Delsarte–Yudin bounds for 32 particles on the sphere S⁵ with the soft-core repulsion 1/(1 + (r/1.2)⁶)

N = 32 classical particles lie on the unit sphere in ℝ⁶, and r is the chord between two. The energy E sums 1/(1 + (r/1.2)⁶) over all 496 pairs, and E₀ is its minimum. Particles may coincide.

Bounds are rounded outwards (lower ones down, upper ones up). Gaps and the slack on the trial come from the printed bounds.

Write 1/(1 + (r/1.2)⁶) as f(t), with t = x·y = 1 − r²/2. The zonal polynomials of S⁵ are P₁ = t, P₂ = (6t² − 1)/5, P₃ = (8t³ − 3t)/5, P₄ = (80t⁴ − 48t² + 3)/35, P₅ = (24t⁵ − 20t³ + 3t)/7, … By the addition theorem, each structure factor S_k = 1 + (1/16) Σ_pairs P_k(t) is a sum of squares. For h = Σ c_k P_k,
E = 512 c₀ − 16 h(1) + Σ_pairs (f − h) + 16 Σ_(k≥1) c_k S_k,
so E₀ ≥ 512 c₀ − 16 h(1) if h ≤ f and c₁, c₂, … ≥ 0. Numerically f = 0.361 + 0.618 P₁ + 0.347 P₂ − 0.0810 P₃ − 0.233 P₄ − 0.118 P₅ + 0.0266 P₆ + … The negative P₃ term rules out h = f.

Linear programs find h, and interval arithmetic proves h ≤ f. The dual optimum (uncertified) gives a particle w partners at each contact point t, and its first negative S_k shows the least degree worth trying next.
degree | t (w) with w ≥ 0.01 | f(t) | lower bound | next S_k ≤ −0.002 (k ≤ 14) | seconds
1 | −0.032 (31) | 0.254 | 125.6 | S₂ = −5.2 | 0.04
2 | −0.167 (27.4), 1 (3.6) | 0.19, 1 | 140.663 | – | 0.05

The best of 300 descents puts the particles on 7 sites, to within r = 0.02: 4 sites holding 5 and 3 sites holding 4. Pairs of sites lie at t = −0.194 (×6), −0.161 (×12), −0.128 (×3). Its S_k start 0.0077, 0.099, 7.2, 5.9, 3.0, 4.3. Its verified energy gives 140.663 ≤ E₀ ≤ 141.103. Random positions average 179.07, so the correlation energy (the amount that the upper bound saves) is 37.97. Relative to the correlation energy, the gap is 41% at degree 1 and 1.2% at 2.

A short certificate is exactly
h = 0.3059 + 0.481 P₁ + 0.213 P₂,
with h ≤ f proved on 12 subintervals. It has h(1) = 0.9999 against f(1) = 1, so E₀ ≥ 140.622. Its slack on the trial is 0.481. From unrounded values, the S_k supply 82.4% of that, including S₁ (12.4%) and S₂ (70.0%). The table shares out the rest, assigning the trial's pairs to the nearest local minimum of f − h.
t | P₁, P₂ | f | h | pairs | share of slack
−1 | −1, 1 | 0.0446 | 0.0379 | 0 | 0%
−0.168 | −0.168, −0.166 | 0.1898 | 0.1897 | 438 | 16.4%
1 | 1, 1 | 1.0000 | 0.9999 | 58 | 1.2%

The same h gives E₀ ≥ 0.15295N² − 0.49995N for every N.
N | lower | trial's sites × occupancy | upper
30 | 122.656 | 2×5 + 5×4 | 123.070
31 | 131.486 | 3×5 + 4×4 | 131.971
32 | 140.622 | 4×5 + 3×4 | 141.103
33 | 150.064 | 5×5 + 2×4 | 150.469
34 | 159.811 | 1×6 + 4×5 + 2×4 | 160.597

Must particles come close? If all pairs have r ≥ r₀, h ≤ f is only needed there, and degree 14 gives E ≥ 140.734 for r₀ = 0.05, E ≥ 140.949 for r₀ = 0.1 and E ≥ 141.825 for r₀ = 0.2. The last exceeds the upper bound, so every ground state has a pair with r < 0.2.